Stretching zero-point energy of the hydrazinium ion

Consider the 6 bonds of the hydrazinium ion (SMILES N[NH3+]), leaving out all other motion: 1 is N–N (1.432 Å, a = 2.06 Å⁻¹); 2 and 3 are N–H (1.023 Å, a = 2.13 Å⁻¹); 4 and 5 are N–H (1.033 Å, a = 2.13 Å⁻¹); 6 is N–H (1.039 Å, a = 2.2 Å⁻¹). With Δrᵢ a bond's extension and aᵢ its Morse parameter, let xᵢ = aᵢΔrᵢ ∈ ℝ, pᵢ = −i∂/∂xᵢ and yᵢ = 1 − exp(−xᵢ). Wilson's kinetic matrix and B3LYP/def2-SVP force constants, rounded and without couplings under 0.4%, give symmetric matrices g and f. In cm⁻¹, H = p·gp + y·fy, with

p·gp = 10.2p₁² + 81.3(p₂² + p₃² + p₄² + p₅²) + 86.8p₆² − 3.4(p₁p₂ + p₁p₃ + p₁p₄ + p₁p₅ + p₄p₆ + p₅p₆) − 5p₁p₆ − 3.6p₂p₃ − 2.9p₄p₅,
y·fy = 31400y₁² + 38500(y₂² + y₃²) + 36000(y₄² + y₅²) + 31800y₆² − 700(y₁y₂ + y₁y₃) + 1300(y₁y₄ + y₁y₅) + 2700y₁y₆ + 470y₄y₅ + 530(y₄y₆ + y₅y₆).

Bound its lowest eigenvalue E. All claims are about this model, not about experiment.

Bounds, including any figure marked "at least", are rounded outwards (lower ones down, upper ones up); within lower bounds, ε and d·η/2 are rounded up, and the bonds' energies down. The percentages below come from the printed numbers.

Uncoupled, each bond would be a Morse oscillator with energy √(gᵢᵢfᵢᵢ) − gᵢᵢ/4, in all 563.383 + 2·1748.870 + 2·1690.464 + 1639.697 = 9081.748. Since |2gᵢⱼpᵢpⱼ| ≤ ε(gᵢᵢpᵢ² + gⱼⱼpⱼ²) for ε = |gᵢⱼ|/√(gᵢᵢgⱼⱼ), and likewise for f, paying for the cross terms leaves the shares (0.675, 0.917, 0.917, 0.901, 0.901, 0.873) of the gᵢᵢ and (0.895, 0.989, 0.989, 0.965, 0.965, 0.941) of the fᵢᵢ. So E ≥ 438.15 + 2·1666.2 + 2·1576.91 + 1486.88 = 8411.25, and with one quantum in bond 1 the next level is at least 9277.23.

Completing a square with any vector field F(x) gives p·gp ≥ div F − F·g⁻¹F. Take F = N(y − η) for a matrix N with diagonal d, so that div F = Σdᵢ(1 − yᵢ), and put η = f⁻¹d/2. What remains is a quadratic form, and

E ≥ tr N − d·η/2 whenever f − Nᵀg⁻¹N ⪰ 0.

For N = diag(435.1, 1709.4, 1709.4, 1662.1, 1662.1, 1607.2) that matrix has the pivots 12400, 2100, 1380, 1610, 1240, 6.00, and E ≥ 8785.3 − 96.70. The choice N = √(gf) makes the matrix vanish. Its trace is half the sum of the harmonic frequencies 1118.3, 3308.3, 3411.2, 3440.7, 3502.0, 3577.3, which before their rounding is at least 9178.949. It has d = (560.54, 1768.96, 1768.96, 1710.16, 1710.16, 1660.18) and η = (0.00738, 0.0230, 0.0230, 0.0233, 0.0233, 0.0254), whose unrounded values give d·η/2 ≤ 103.726.

From above, take the product of exp(−bᵢ(1 − mᵢ)xᵢ + bᵢyᵢ), with b = (55.48, 21.76, 21.76, 21.04, 21.04, 19.14) and means ⟨y⟩ = m = (0.00747, 0.023, 0.023, 0.0233, 0.0233, 0.0254). Its energy is 4489.51 (kinetic) + 4490.26 (variances) + 103.70 (m·fm). Ritz's method multiplies it by polynomials in y. Each distance below is to the best opposite bound, 9075.2631 or 9075.2644, relative to the anharmonic correction 103.726.

method | bound | distance | time
N diagonal | ≥ 8688.60 | 373% | 30 ms
N on bonds that meet (24 entries) | ≥ 9074.87 | 0.38% | 30 ms
N full (36 entries) | ≥ 9075.223 | 0.040% | 10 ms
degree 0 (1 function) | ≤ 9083.5 | 7.9% | 40 ms
degree 2 (28 functions) | ≤ 9075.44 | 0.17% | 40 ms
degree 4 (210 functions) | ≤ 9075.2660 | 0.0028% | 70 ms
degree 6 (924 functions) | ≤ 9075.2644 | 0.0013% | 100 ms

Temple's inequality, with the variance 0.2348 at degree 6 and the next level's bound 9277.23, gives E ≥ 9075.2631. That beats the full N. So 9075.2631 ≤ E ≤ 9075.2644 for the hydrazinium ion, and the uncoupled value is too high by at least 6.4.

Forcing some entries of N to zero, and maximizing its trace again, shows what the 5 kinds of pair with the largest |NᵢⱼNⱼᵢ| are worth; the loss is the fall in the lower bound. Couplings are relative to the geometric mean of the diagonal, and the correlation of the y's is the Ritz state's.

pairs | bonds | in g | in f | correlation | loss
(1,2) (1,3) | N–N, N–H | −0.059 | −0.010 | −0.021 | 95
(1,6) | N–N, N–H | −0.084 | 0.043 | −0.055 | 41
(2,3) | N–H, N–H | −0.022 | 0 | −0.011 | 38
(4,6) (5,6) | N–H, N–H | −0.020 | 0.008 | −0.014 | 30
(4,5) | N–H, N–H | −0.018 | 0.007 | −0.012 | 19

For other masses, recalculate the full N, and the Ritz value at degree 6 with b and m adapted to the new g. A deuteron on bond 2 makes g₂₂ = 43.39 and 8607.402 ≤ E ≤ 8607.446. A deuteron on bond 4 makes g₄₄ = 43.39 and 8622.588 ≤ E ≤ 8622.633. A deuteron on bond 6 makes g₆₆ = 46.35 and 8635.951 ≤ E ≤ 8635.999. In this model deuterium therefore prefers bond 2 (N–H), by at least 15 cm⁻¹.

Gaps and ratios use the printed bounds unless stated. Intermediate decimals and uncertified values are each rounded from full precision. The final lower bound is from Temple's inequality.